Is there a gap in a qutrit chain with the moves 012 ↔ 120 and 022 ↔ 202 ↔ 220?

Each site of an infinite chain has the states |0⟩, |1⟩, |2⟩, and H = Σhᵢ, where hᵢ acts on 3 consecutive sites as P₁ + P₂, with orthogonal projectors on
P₁: |012⟩ − |120⟩
P₂: 2|022⟩ − 3|202⟩ − |220⟩
Bound Δ, the infimum of the positive spectrum over all finite defects and domain walls between zero-energy states.

Lower bounds on the levels εₘ are rounded down.

The moves conserve the counts N(1) and N(2). Up to period 3, the repeating patterns on which no term acts are 0, 1, 2, 01, 12, 001, 002, 011, 021, 112 and 122.

On 4 sites, h₁+h₂ splits the strings on which it acts into connected classes:
0012 0120 1200: [[1,−1,0], [−1,2,−1], [0,−1,1]]/2, eigenvalues 0, 1/2, 3/2
0022 0202 0220 2020 2200: [[4,−6,−2,0,0], [−6,9,3,0,0], [−2,3,5,−6,−2], [0,0,−6,9,3], [0,0,−2,3,1]]/14, eigenvalues 0 (×3), 6/7, 8/7
0121 1201 (and 2 more with this spectrum): [[1,−1], [−1,1]]/2, eigenvalues 0, 1
0122 1022 1202 1220: [[7,0,−7,0], [0,4,−6,−2], [−7,−6,16,3], [0,−2,3,1]]/14, characteristic polynomial x²(28x² − 56x + 19), eigenvalues 0 (×2), (14 − 3√7)/14, (14 + 3√7)/14
0221 2021 2201: [[4,−6,−2], [−6,9,3], [−2,3,1]]/14, eigenvalues 0 (×2), 1
0222 2022 2202 2220: [[4,−6,−2,0], [−6,13,−3,−2], [−2,−3,10,3], [0,−2,3,1]]/14, eigenvalues 0 (×2), 11/14, 17/14

On 5 sites, h₁+h₂+h₃ has these lowest classes:
00012 00120 01200 12000: [[1,−1,0,0], [−1,2,−1,0], [0,−1,2,−1], [0,0,−1,1]]/2, characteristic polynomial x(x − 1)(2x² − 4x + 1), eigenvalues 0, (2 − √2)/2, 1, (2 + √2)/2
00121 01201 12001 (and 3 more with this spectrum): [[1,−1,0], [−1,2,−1], [0,−1,1]]/2, eigenvalues 0, 1/2, 3/2
the 10 strings connected to 00122: characteristic polynomial x⁴(2x − 1)(2744x⁵ − 15092x⁴ + 30128x³ − 26754x² + 10377x − 1404), eigenvalues 0 (×4), 0.301, 1/2, 0.509, 1.00, …
the 10 strings connected to 00222: eigenvalues 0 (×4), 0.144, 0.770, 0.844, 1.19, …
01221 10221 12021 12201 (and 2 more with this spectrum): [[7,0,−7,0], [0,4,−6,−2], [−7,−6,16,3], [0,−2,3,1]]/14, characteristic polynomial x²(28x² − 56x + 19), eigenvalues 0 (×2), (14 − 3√7)/14, (14 + 3√7)/14
01222 10222 12022 12202 12220: [[7,0,−7,0,0], [0,4,−6,−2,0], [−7,−6,20,−3,−2], [0,−2,−3,10,3], [0,0,−2,3,1]]/14, characteristic polynomial x²(98x³ − 294x² + 244x − 57), eigenvalues 0 (×2), 0.403, 0.806, 1.79

Lower bounds. Let εₘ be the least nonzero level of m consecutive terms with open ends. Terms more than 2 apart commute, so their products are ≥ 0, and ‖h‖ ≤ 1. Squaring the block and adding its translates, as Knabe did, then gives Δ ≥ (mεₘ − 2²)/(m − 2), which no length below makes positive. A semidefinite program also looks for a γ for which H² − γH splits into positive m-term pieces and positive distant products, so Δ ≥ γ.
m | largest matrix | εₘ ≥ | in the class of | unknowns in the program | γ | seconds
3 | 10 | 0.1444 | 00222 | 16 | fails (≈ −0.67) | 0.03
4 | 20 | 0.0605 | 001222 | 106 | fails (≈ −0.65) | 0.09
5 | 35 | 0.0186 | 0002222 | – | not run | 0.08
6 | 70 | 0.0119 | 00022222 | – | not run | 0.2
7 | 126 | 0.00224 | 000022222 | – | not run | 0.6

Upper bounds. H maps a finite defect in such patterns only to other shapes and positions of it, and any positive level among these is at least Δ (z is the Bloch phase per step, tried at ±1). A search of hundreds of defects for low levels gave these examples:
- …000 22 000… and …000 202 000… form a closed class, which travels in steps of 1. On it 14H = [[5−2z−2z⁻¹,−6+3z⁻¹], [−6+3z,9]]. At z = 1 there is 1 zero mode, and the next level is 5/7.
- …222 0 222… only hops, in steps of 1. On it 14H = 14 − 3z − 3z⁻¹ − 2z² − 2z⁻². At z = 1 this is 2/7.
- …000 12 000… only hops, in steps of 1. On it 2H = 2 − z − z⁻¹. Its rank is 0 at z = 1 but 1 at z = −1. So a band rises continuously from zero, as about 0.50 times the squared change in wave number.

Hence Δ = 0, and no block of any length could give a positive bound.